The order of the low levels of CH₂⁶⁺ (line, R = 1.5 bohr)

Two electrons move in the continuum around fixed nuclei: H(1), C and H(2) lie on a line in that order, with spacing R, where R = 1.5. In atomic units Ĥ = h₁ + h₂ + 1/r₁₂, with h = −∇²/2 − 1/r_H(1) − 6/r_C − 1/r_H(2). Energies omit the nuclear repulsion, 2·6/1.5 + 1/3 ≈ 8.333. The point group is D∞h, of whose rotations about the z axis only multiples of 45° are used to sort the states. Levels are numbered 1¹Σg⁺, 2¹Σg⁺, … in each sector. How much of their order can be proved?

Bounds are rounded outwards (lower ones down, upper ones up). Gaps come from the printed numbers.

The states of h below −1.61 are counted by the eigenvalues above 1 of its Birman–Schwinger kernel. Expanding that in 1950 Sturmians, with a bound on the rest, shows that eigenvalue number 31 is at most 0.932, so there are only 30: 6×σg + 4×σu + 4×πu + 2×πg + 2×δg + δu + φu. Gaussian orbitals |i⟩ approximate those, and 3×σu + 2×πu + 4×σg + πg + δg more allow for correlation. Bounds on their residuals prove h ≥ Σ eᵢ|i⟩⟨i| − 1.61(1 − P), where P projects on all 45. These are the main ones used below, with their radius about the centre of charge, their mean inverse distance from each kind of centre (which shows where they sit) and their e:

orbital | √⟨r²⟩ | ⟨1/r_H(1)⟩ | ⟨1/r_C⟩ | e
1σg | 0.289 | 0.67 | 6.00 | −19.336
1σu | 0.947 | 0.79 | 1.45 | −6.037
2σg | 1.08 | 0.71 | 1.49 | −5.864
1πu | 0.889 | 0.62 | 1.53 | −5.741
3σg | 1.6 | 0.94 | 0.81 | −3.693
2σu | 1.8 | 0.86 | 0.86 | −3.424
1πg | 1.6 | 0.62 | 0.74 | −3.185
1δg | 1.7 | 0.50 | 0.73 | −2.977
2πu | 2.0 | 0.49 | 0.75 | −2.925
4σg | 2.1 | 0.48 | 0.74 | −2.921
3σu | 2.3 | 0.61 | 0.51 | −2.219

Without repulsion a configuration has its bare energy, the sum of its e. A state with an electron outside P is only known to lie above −19.336 − 1.61 = −20.946, a ceiling on every bound from these orbitals. Bazley's projection restores part of the repulsion: by Cauchy–Schwarz, 1/r₁₂ is at least the operator that is (Q r₁₂ Q)⁻¹ on a set Q of configurations and 0 elsewhere, so that replacement lowers every level. Here Q holds all 2025 products, and the true Ĥ in the same space gives upper bounds (39 s). Each gap is relative to the level's distance below the one-electron ion at −19.333.

level | leading configuration (uncertified) | its bare energy | lower | upper | gap
1¹Σg⁺ | (1σg)² 99% | −19.336 − 19.336 = −38.672 | −35.312 | −35.064 | 1.6%
1³Σu⁺ | 1σg 1σu 97% | −19.336 − 6.037 = −25.373 | −24.146 | −24.132 | 0.29%
1³Σg⁺ | 1σg 2σg 98% | −19.336 − 5.864 = −25.200 | −24.130 | −24.119 | 0.23%
1¹Σu⁺ | 1σg 1σu 95% | −19.336 − 6.037 = −25.373 | −24.049 | −24.017 | 0.68%
2¹Σg⁺ | 1σg 2σg 95% | −19.336 − 5.864 = −25.200 | −23.966 | −23.923 | 0.94%
1³Πu | 1σg 1πu 97% | −19.336 − 5.741 = −25.077 | −23.782 | −23.767 | 0.34%
1¹Πu | 1σg 1πu 96% | −19.336 − 5.741 = −25.077 | −23.664 | −23.626 | 0.89%
2³Σg⁺ | 1σg 3σg 98% | −19.336 − 3.693 = −23.029 | −22.301 | −22.282 | 0.64%
3¹Σg⁺ | 1σg 3σg 96% | −19.336 − 3.693 = −23.029 | −22.274 | −22.248 | 0.89%
2³Σu⁺ | 1σg 2σu 94% | −19.336 − 3.424 = −22.760 | −21.996 | −21.979 | 0.64%
2¹Σu⁺ | 1σg 2σu 90% | −19.336 − 3.424 = −22.760 | −21.935 | −21.901 | 1.3%
1³Πg | 1σg 1πg 97% | −19.336 − 3.185 = −22.521 | −21.834 | −21.814 | 0.81%
1¹Πg | 1σg 1πg 97% | −19.336 − 3.185 = −22.521 | −21.833 | −21.812 | 0.85%
3³Σg⁺ | 1σg 4σg 96% | −19.336 − 2.921 = −22.257 | −21.663 | −21.649 | 0.60%
1³Δg | 1σg 1δg 96% | −19.336 − 2.977 = −22.313 | −21.637 | −21.617 | 0.88%
1¹Δg | 1σg 1δg 96% | −19.336 − 2.977 = −22.313 | −21.636 | −21.615 | 0.92%
4¹Σg⁺ | 1σg 4σg 91% | −19.336 − 2.921 = −22.257 | −21.616 | −21.588 | 1.2%
2³Πu | 1σg 2πu 93% | −19.336 − 2.925 = −22.261 | −21.606 | −21.590 | 0.71%
2¹Πu | 1σg 2πu 90% | −19.336 − 2.925 = −22.261 | −21.565 | −21.538 | 1.2%
3³Σu⁺ | 1σg 3σu 98% | −19.336 − 2.219 = −21.555 | −21.081 | −21.052 | 1.7%
3¹Σu⁺ | 1σg 3σu 98% | −19.336 − 2.219 = −21.555 | −21.081 | −21.051 | 1.7%

The same calculation puts every other level at −20.946 or above, so exactly 7·1 + 4·2 + 6·3 + 4·6 = 57 states lie lower, counting each level's spin and spatial degeneracy. The proved order is 1¹Σg⁺ < 1³Σu⁺ < 1³Σg⁺ < 1¹Σu⁺ < 2¹Σg⁺ < 1³Πu < 1¹Πu < 2³Σg⁺ < 3¹Σg⁺ < 2³Σu⁺ < 2¹Σu⁺ < {1³Πg, 1¹Πg} < 3³Σg⁺ < {1³Δg, 1¹Δg, 4¹Σg⁺, 2³Πu} < 2¹Πu < {3³Σu⁺, 3¹Σu⁺}, with chains of overlapping enclosures in braces. Within braces, 1³Δg lies below 4¹Σg⁺ and 2³Πu; 1¹Δg lies below 2³Πu. Repulsion puts 1³Σg⁺ below 1¹Σu⁺, although 1σg 2σg starts 0.173 above 1σg 1σu.

Separate Temple–Lehmann bounds with correlated Gaussians narrow 1¹Σg⁺ to [−35.0731328, −35.0731005], 1³Σu⁺ to [−24.133921, −24.133596], 1³Σg⁺ to [−24.120809, −24.120609], 2¹Σg⁺ to [−23.92658, −23.92595], 3¹Σg⁺ to [−22.2606, −22.2554] and 4¹Σg⁺ to [−21.6016, −21.5974]. That sharpens the order to 1¹Σg⁺ < 1³Σu⁺ < 1³Σg⁺ < 1¹Σu⁺ < 2¹Σg⁺ < 1³Πu < 1¹Πu < 2³Σg⁺ < 3¹Σg⁺ < 2³Σu⁺ < 2¹Σu⁺ < {1³Πg, 1¹Πg} < 3³Σg⁺ < {1³Δg, 1¹Δg} < {2³Πu, 4¹Σg⁺} < 2¹Πu < {3³Σu⁺, 3¹Σu⁺}.

Where one configuration makes up at least half of both a triplet and a singlet of the same symmetry, the best of these enclosures test Hund's rule. The means are those of the pure configuration in each spin:

configuration | levels | ⟨r₁₂⟩ | ⟨1/r₁₂⟩ | singlet − triplet | lower level
1σg 1σu | 1³Σu⁺, 1¹Σu⁺ | 0.926, 0.884 | 1.31, 1.50 | [0.084596, 0.116921] | triplet
1σg 2σg | 1³Σg⁺, 2¹Σg⁺ | 1.05, 1.03 | 1.12, 1.38 | [0.194029, 0.194859] | triplet
1σg 1πu | 1³Πu, 1¹Πu | 0.879, 0.832 | 1.38, 1.59 | [0.103, 0.156] | triplet
1σg 3σg | 2³Σg⁺, 3¹Σg⁺ | 1.53, 1.53 | 0.761, 0.796 | [0.0214, 0.0456] | triplet
1σg 2σu | 2³Σu⁺, 2¹Σu⁺ | 1.70, 1.69 | 0.790, 0.881 | [0.044, 0.095] | triplet
1σg 1πg | 1³Πg, 1¹Πg | 1.57, 1.57 | 0.738, 0.742 | [−0.019, 0.022] | undecided
1σg 4σg | 3³Σg⁺, 4¹Σg⁺ | 2.01, 2.00 | 0.631, 0.702 | [0.0474, 0.0656] | triplet
1σg 1δg | 1³Δg, 1¹Δg | 1.59, 1.59 | 0.732, 0.736 | [−0.019, 0.022] | undecided
1σg 2πu | 2³Πu, 2¹Πu | 1.90, 1.89 | 0.696, 0.764 | [0.025, 0.068] | triplet
1σg 3σu | 3³Σu⁺, 3¹Σu⁺ | 2.22, 2.22 | 0.506, 0.507 | [−0.029, 0.030] | undecided